The mixture A₅B₄ in a two-dimensional trap, with Coulomb forces

Five bosons A of mass 1 and four bosons B of mass 3 move in ℝ², each with p²/2m + ½mx² (ħ = ω = 1). A pair at distance r has V = 0.1/r for AA, V = 0.1/r for AB and V = 0.1/r for BB. E is the ground-state energy.

Bounds, including those on the pairs' levels, are rounded outwards (lower ones down, upper ones up). The gap and its percentage come from the printed numbers.

The total mass is 5 + 12 = 17. Post's identity makes H − 1 a sum of pair terms ½wp² + ½kr² + V, with k = mm′/17 and w = (m + m′)²/(17mm′). Bazley's projection certifies their levels.
pair | number | k | w | √(wk) | first order | level ≥
AA | 10 | 1/17 | 4/17 | 0.1176 | 0.1176 + 0.1253 | 0.2203
AB | 20 | 3/17 | 16/51 | 0.2353 | 0.2353 + 0.1535 | 0.3698
BB | 6 | 9/17 | 4/17 | 0.3529 | 0.3529 + 0.2171 | 0.5444
So E ≥ 1 + 10 × 0.2203 + 20 × 0.3698 + 6 × 0.5444 = 13.8654.

The internal kinetic energy of A₅ and B₄ can be reshared, since any normalized mix of pᵢ − P/N, pⱼ − P′/N′ and two species' relative momentum is conjugate to r, with P and P′ their total momenta. A share s from N bosons of total mass M gives like pairs w = 4s/M, and n unlike pairs √w = Σ√(s(N − 1)²/Mn) + √((M + M′)²/17MM′n). A gives 0.27 (was 5/17) to AA and 0.73 (was 12/17) to AB; B gives 0.29 (was 5/17) to AB and 0.71 (was 12/17) to BB (0.51 s to optimize).
pair | w, rounded down | √(wk) | first order | level ≥
AA | 0.27 × 4/5 ≥ 0.21600 | 0.1127 | 0.1127 + 0.1280 | 0.2165
AB | [√(0.73 × 4/25) + √(0.29 × 3/80) + √(17/1200)]² ≥ 0.31930 | 0.2374 | 0.2374 + 0.1528 | 0.3715
BB | 0.71 × 1/3 ≥ 0.23666 | 0.3540 | 0.3540 + 0.2168 | 0.5453
Now E ≥ 1 + 10 × 0.2165 + 20 × 0.3715 + 6 × 0.5453 = 13.8668.

From above take exp(−½Σar²), with a = 0.0357 for AA, 0.135 for AB and 0.406 for BB. A pair has ⟨r²⟩ = R and ⟨1/r⟩ = √(π/R), where R is its resistance in a network of conductances a. Modes within A have stiffness 5 × 0.0357 + 4 × 0.135 = 0.7185 and within B have stiffness 5 × 0.135 + 4 × 0.406 = 2.299. Energies are rounded up.
pair | R | (1/2)a(1/m + 1/m′) | (1/2)kR | ⟨V⟩ | all such pairs
AA | 2/0.7185 ≈ 2.78358 | 0.03570 | 0.08187 | 0.10624 | 2.23810
AB | (4/5)/0.7185 + (3/4)/2.299 + 1/2.700 ≈ 1.810 | 0.09000 | 0.15971 | 0.13175 | 7.62920
BB | 2/2.299 ≈ 0.86994 | 0.13534 | 0.23028 | 0.19004 | 3.33396
With the centre of mass, E ≤ 14.2013.

So 13.8668 ≤ E ≤ 14.2013. The gap 0.3345 is 6.9% of the trial state's Σ|⟨V⟩| = 4.84, and resharing gained little. Gaussians of the unrounded widths overshoot the reshared levels by totals of 0.1041 for AA, 0.1633 for AB and 0.0662 for BB, leaving 0.0009 for the trial state's extra kinetic energy and rounding.

Scaling every V gives:
V for AB | A's share to AB | Post | reshared | upper
0.02/r | 0.72 | 10.085 | 10.087 | 10.107
0.4/r | 0.69 | 23.913 | 23.912 | 26.745